The vorticity at which a superconducting ring nucleates in a uniform field

The linearized Ginzburg–Landau operator H = (−i∇ − A)² − 16r² acts on the continuum ring 1/2 < r < 1, with ∂ψ/∂r = 0 at r = 1/2 and ∂ψ/∂r = −½ψ at r = 1. The field is B = 14, in the hole too, so A_φ = 7r. Which angular factor e^(imφ) has the lowest level E, and what is E?

Bounds, including those on the potential, are rounded outwards (lower ones down, upper ones up). Gaps come from the printed numbers.

The enclosed flux is Φ = 7r² quanta, and sector m has the potential (m − Φ)²/r² − 16r². Since 1.75 ≤ Φ ≤ 7, any m < 1 or m > 7 has a higher potential everywhere than the nearer of those two, and can't be lowest. Put r = 1/2 + ½x and call the radial function f(x). For f > 0 obeying the boundary conditions, a sector's lowest level lies within the range of Hf/f (Barta). When its numerator and denominator are expanded in x^j(1 − x)^(n − j), with n the larger degree, Hf/f is a weighted mean of the ratios of their coefficients. Numerical solutions suggest separating the sectors at −4.3.

The potential alone exceeds −1.8 for m = 1.

m = 4: Hf = [−(16 + 32x + 16x²)f″ − (16 + 16x)f′ + (65 − 316x − 26x² + 132x³ + 33x⁴)f]/(4 + 8x + 4x²), with f′(1) = −(1/4)f(1) and f′(0) = 0.
  f = 13 + 34x² − 63x³ + 47x⁴ − 19x⁵ + 4x⁶, f′ = 68x − 189x² + 188x³ − 95x⁴ + 24x⁵,
  Hf/f = (−243 − 1324x + 5792x² − 19027x³ + 22236x⁴ − 6585x⁵ − 4456x⁶ + 3355x⁷ − 1061x⁸ − 99x⁹ + 132x¹⁰)/(52 + 104x + 188x² + 20x³ − 180x⁴ + 48x⁵ + 52x⁶ − 44x⁷ + 16x⁸).
The ratios are −243/52 ≈ −4.673, −3754/624 ≈ −6.016, −17059/3464 ≈ −4.925, −49515/11508 ≈ −4.303, −111023/24880 ≈ −4.462, −176444/36124 ≈ −4.884, −182200/35476 ≈ −5.136, −117568/23248 ≈ −5.057, −46032/9744 ≈ −4.724, −10688/2368 ≈ −4.514, −1280/256 ≈ −5.000, all below −4.3.

m = 2: Hf = [−(16 + 32x + 16x²)f″ − (16 + 16x)f′ − (15 + 92x − 86x² − 132x³ − 33x⁴)f]/(4 + 8x + 4x²).
  f = 5 − 2x² + x³, f′ = −4x + 3x²,
  Hf/f = (−11 − 364x + 348x² + 685x³ − 99x⁴ − 178x⁵ + 66x⁶ + 33x⁷)/(20 + 40x + 12x² − 12x³ + 4x⁵).
The ratios are −11/20 ≈ −0.55, −441/180 ≈ −2.45, −2067/672 ≈ −3.08, −3420/1348 ≈ −2.54, −1544/1572 ≈ −0.98, 1424/1072 ≈ 1.33, 1632/400 ≈ 4.08, 480/64 ≈ 7.50, all above −4.3.

m = 3: Hf = [−(16 + 32x + 16x²)f″ − (16 + 16x)f′ + (9 − 204x + 30x² + 132x³ + 33x⁴)f]/(4 + 8x + 4x²).
  f = 14 + 9x² − 30x³ + 28x⁴ − 11x⁵ + 2x⁶, f′ = 18x − 90x² + 112x³ − 55x⁴ + 12x⁵,
  Hf/f = (−162 − 840x + 1749x² − 4962x³ + 6896x⁴ − 3235x⁵ − 1713x⁶ + 1968x⁷ − 468x⁸ − 99x⁹ + 66x¹⁰)/(56 + 112x + 92x² − 48x³ − 92x⁴ + 60x⁵ + 32x⁶ − 28x⁷ + 8x⁸).
The ratios are −162/56 ≈ −2.89, −2460/672 ≈ −3.66, −13101/3620 ≈ −3.62, −40650/11440 ≈ −3.55, −83446/23316 ≈ −3.58, −114781/31876 ≈ −3.60, −105548/29584 ≈ −3.57, −65040/18460 ≈ −3.52, −26512/7456 ≈ −3.56, −6704/1776 ≈ −3.77, −800/192 ≈ −4.17, all above −4.3.

m = 5: Hf = [−(16 + 32x + 16x²)f″ − (16 + 16x)f′ + (153 − 428x − 82x² + 132x³ + 33x⁴)f]/(4 + 8x + 4x²).
  f = 13 + 68x² − 117x³ + 150x⁴ − 201x⁵ + 180x⁶ − 86x⁷ + 17x⁸, f′ = 136x − 351x² + 600x³ − 1005x⁴ + 1080x⁵ − 602x⁶ + 136x⁷,
  Hf/f = (−187 − 860x + 4266x² − 31321x³ + 87799x⁴ − 128271x⁵ + 94372x⁶ − 22993x⁷ − 14341x⁸ + 16903x⁹ − 6806x¹⁰ − 594x¹¹ + 561x¹²)/(52 + 104x + 324x² + 76x³ − 64x⁴ − 72x⁵ − 288x⁶ + 292x⁷ + 100x⁸ − 208x⁹ + 68x¹⁰).
The ratios are −187/52 ≈ −3.60, −3104/728 ≈ −4.26, −17536/4900 ≈ −3.58, −77101/20476 ≈ −3.77, −236585/58100 ≈ −4.07, −473419/116536 ≈ −4.06, −650365/167936 ≈ −3.87, −650546/173924 ≈ −3.74, −484232/127916 ≈ −3.79, −257776/65112 ≈ −3.96, −87040/21808 ≈ −3.99, −16032/4320 ≈ −3.71, −1472/384 ≈ −3.83, all above −4.3.

m = 6: Hf = [−(16 + 32x + 16x²)f″ − (16 + 16x)f′ + (273 − 540x − 138x² + 132x³ + 33x⁴)f]/(4 + 8x + 4x²).
  f = 3 + 23x² − 25x³ + 10x⁴ − 5x⁵ + 2x⁶, f′ = 46x − 75x² + 40x³ − 25x⁴ + 12x⁵,
  Hf/f = (83 − 1428x + 8473x² − 18129x³ + 13235x⁴ − 391x⁵ − 1827x⁶ + 105x⁷ − 606x⁸ + 99x⁹ + 66x¹⁰)/(12 + 24x + 104x² + 84x³ − 68x⁴ − 40x⁵ + 8x⁶ − 4x⁷ + 8x⁸).
The ratios are 83/12 ≈ 6.92, −598/144 ≈ −4.15, −644/860 ≈ −0.75, 8207/3220 ≈ 2.55, 21054/7968 ≈ 2.64, 13786/13188 ≈ 1.05, −9160/14552 ≈ −0.63, −16432/10488 ≈ −1.57, −7776/4704 ≈ −1.65, −1792/1184 ≈ −1.51, −320/128 ≈ −2.50, all above −4.3.

m = 7: Hf = [−(16 + 32x + 16x²)f″ − (16 + 16x)f′ + (425 − 652x − 194x² + 132x³ + 33x⁴)f]/(4 + 8x + 4x²).
  f = 2 + 7x² − 5x³, f′ = 14x − 15x²,
  Hf/f = (626 − 1496x + 3339x² − 5705x³ + 1968x⁴ + 1894x⁵ − 429x⁶ − 165x⁷)/(8 + 16x + 36x² + 36x³ − 12x⁴ − 20x⁵).
The ratios are 626/8 ≈ 78.25, 2886/72 ≈ 40.08, 7509/300 ≈ 25.03, 10460/736 ≈ 14.21, 4528/1092 ≈ 4.15, −2336/928 ≈ −2.52, −1456/400 ≈ −3.64, 32/64 ≈ 0.50, all above −4.3.

So the ground state has m = 4. Polynomials fitted to flatten Hf/f about the numerical energies, checked exactly, for it and for m = 5, which lies about 0.990 higher:
degree | E ≥ | E ≤ | m = 5 level ≥ | ≤ | E's gap/splitting | seconds
3 | −10 | 5 | −11 | 6 | 15 | 0.01
4 | −6.5 | −3.1 | −5.7 | −1.7 | 3.4 | 0.01
6 | −5.07 | −4.62 | −4.4 | −3.3 | 0.45 | 0.02
8 | −4.871 | −4.831 | −3.901 | −3.820 | 0.040 | 0.02
11 | −4.85173 | −4.85105 | −3.8622 | −3.8603 | 6.9e-4 | 0.03
15 | −4.8513945 | −4.8513923 | −3.8612537 | −3.8612471 | 2.2e-6 | 0.07

The candidate sectors' lowest levels are about 8.271 (m = 1), 0.518 (m = 2), −3.618 (m = 3), −4.851 (m = 4), −3.861 (m = 5), −1.024 (m = 6) and 3.594 (m = 7). The commutator bound H ≥ B − 16r² would claim −2, which is false here: it omits a boundary term.

The lowest sector as B is scaled:
factor | m | lower | upper
0.3 | 1 | −8.3586 | −8.3585
0.55 | 2 | −7.5213 | −7.5212
0.85 | 3 | −5.7257 | −5.7256
1 | 4 | −4.8514 | −4.8513
1.1 | 4 | −3.8557 | −3.8556